⁴⁶V in the d3/2–f7/2 shell model with pairing and quadrupole forces

⁴⁶V is modelled as seven protons and seven neutrons outside an inert ³²S core, in the finite basis of the orbits 0d3/2 and 0f7/2 at ε = 0 and 2.9 MeV. They interact only through isovector pairing of time-reversed states, with G = 0.3 MeV (so that a J = 0 pair in one orbit gains (j + ½)G), and the force −0.07 MeV·(r₁r₂/b²)² P₂(cos θ₁₂) between distinct nucleons, for oscillator orbitals of length b. Bound the ground-state energy E, the lowest of 48,872 levels.

After allowing for any numerical error, bounds are rounded outwards (lower ones down, upper ones up). Gaps come from the printed numbers, and each set of other percentages is rounded to sum to 100%, counting any unlisted rest.

Diagonal elements of the interaction V, in MeV:
d3/2–d3/2, J = 0…3: −0.77, −0.03, 0.10, −0.03
d3/2–f7/2, J = 2…5: −0.16, 0.05, 0.14, −0.07 (T = 0) and −0.16, 0.05, 0.14, −0.07 (T = 1)
f7/2–f7/2, J = 0…7: −1.54, −0.27, −0.16, −0.02, 0.11, 0.18, 0.11, −0.16
Between J = 0 pairs in d3/2, f7/2, V ≈ [−0.77, −0.85; −0.85, −1.54].

Average over all determinants of protons (d3/2)⁴ (f7/2)³, neutrons (d3/2)⁴ (f7/2)³. Pair counts times means of the unrounded V, isospin 0 then 1, are 10·(−0.034) + 18·(−0.043) for d3/2–d3/2 and 5.0625·(−0.037) + 9.9375·0.005 for f7/2–f7/2, with a mean of 0 for the other 48 pairs. With Σε = 17.4, this centroid gives E ≤ 16.15.

H is the sum over 91 pairs of V + (ε₁ + ε₂)/13, whose lowest eigenvalues, with their (J, T), are at least −1.795 (0⁺, 1), −0.068 (0⁺, 1), −0.035 (1⁺, 0), −0.035 (3⁺, 0), 0.065 (2⁻, 0) and 0.065 (2⁻, 1). So E ≥ 91·(−1.795) ≥ −163.35. By Yang's bound one pair state holds at most 14·12/(2·24) = 7/2 pairs, so filling the multiplets gives E ≥ (21/2)·(−1.795) + (21/2)·(−0.068) + (21/2)·(−0.035) + (49/2)·(−0.035) + (35/2)·0.065 + (35/2)·0.065 ≥ −18.52.

Minimizing ⟨H⟩ over two-body density matrices that obey necessary conditions gives a lower bound. Coupled to good angular momentum, the matrix has 24 entries. D, Q and G require ⟨O†O⟩ ≥ 0 for O = aa, a†a† and a†a, and T1 and T2 require ⟨O†O + OO†⟩ ≥ 0 for a†a†a† and a†a†a, in blocks labelled by the rank, parity and isospin of O. Where a row's optimum clearly violates a block not yet imposed, one is named.
conditions | blocks, largest size | E ≥ | gap | violated eigenvalue | time
D | 16, 2 | −163.34 | 3989% | G(1⁺, 0): −8.6 | 10 ms
DQ | 32, 2 | −70.20 | 1867% | G(1⁺, 0): −4.0 | 30 ms
DG | 40, 2 | 10.18 | 36% | Q(4⁻, 0): −0.026 | 30 ms
DQG | 56, 2 | 10.25 | 34% | T2(3/2⁻, 1/2): −0.14 | 40 ms
+T1 | 89, 7 | 10.29 | 33% | T2(3/2⁻, 1/2): −0.13 | 90 ms
+T2 | 128, 20 | 11.15 | 14% | – | 0.2 s
From above, Hartree–Fock (0.2 s) gives 14.37 and diagonalization in the better parity sector (24,440 states, 2 s) gives 11.76. So 11.15 ≤ E ≤ 11.76 MeV, with the lower bound from the +T2 row, whose own certificate isn't printed. Gaps to that upper bound are shares of 4.39 MeV, the trial state's gain below the centroid.

In the trial state, the DQG certificate's squares make up its gap of 1.51 MeV (G 72%, D 26%, Q 2%). Of its 24 G blocks, these matter most. Listed, from unrounded values, are the lowest eigenvalue at the DQ optimum, the MeV lost if the block is dropped, its squares' value in the trial state, and the main transitions in its leading square.
block | eigenvalue | loss | value | transitions
(0⁺, 1) | 1.00 | 3.3 | 0.56 | 59% f7/2→f7/2, 41% d3/2→d3/2
(3⁺, 0) | −4.00 | 1.5 | 0.03 | 61% d3/2→d3/2, 39% f7/2→f7/2
(5⁺, 0) | −4.00 | 1.2 | 0.05 | 100% f7/2→f7/2
(1⁺, 0) | −4.00 | 0.63 | <0.001 | 78% f7/2→f7/2, 22% d3/2→d3/2
(7⁺, 0) | −4.00 | 0.41 | 0.02 | 100% f7/2→f7/2
(1⁺, 1) | −1.00 | 0.28 | 0.33 | 100% f7/2→f7/2
(3⁻, 0) | −2.81 | 0.23 | 0.01 | 96% f7/2→d3/2, 4% d3/2→f7/2
(5⁻, 0) | −2.81 | 0.21 | 0.01 | 97% f7/2→d3/2

The orbits' occupations (uncertified), and the number of pairs in the fullest J = 0 isotriplet, with I the total spin:
optimum | d3/2 | f7/2 | pairs | ⟨I²⟩
DQ | 6.00 | 8.00 | 45.31 | −1068.0
DQG | 7.75 | 6.25 | 3.66 | 0.0
+T1 | 7.78 | 6.22 | 3.62 | 0.0
+T2 | 7.83 | 6.17 | 3.47 | 0.2
Hartree–Fock | 8.00 | 6.00 | 3.00 | 30.2
diagonalization | 7.85 | 6.15 | 3.35 | 0.0

With ⟨H⟩ ≤ 11.76 added, the last rung proves that the lowest state has, on average, 7.24 to 8.00 nucleons in d3/2 and 5.99 to 6.76 in f7/2.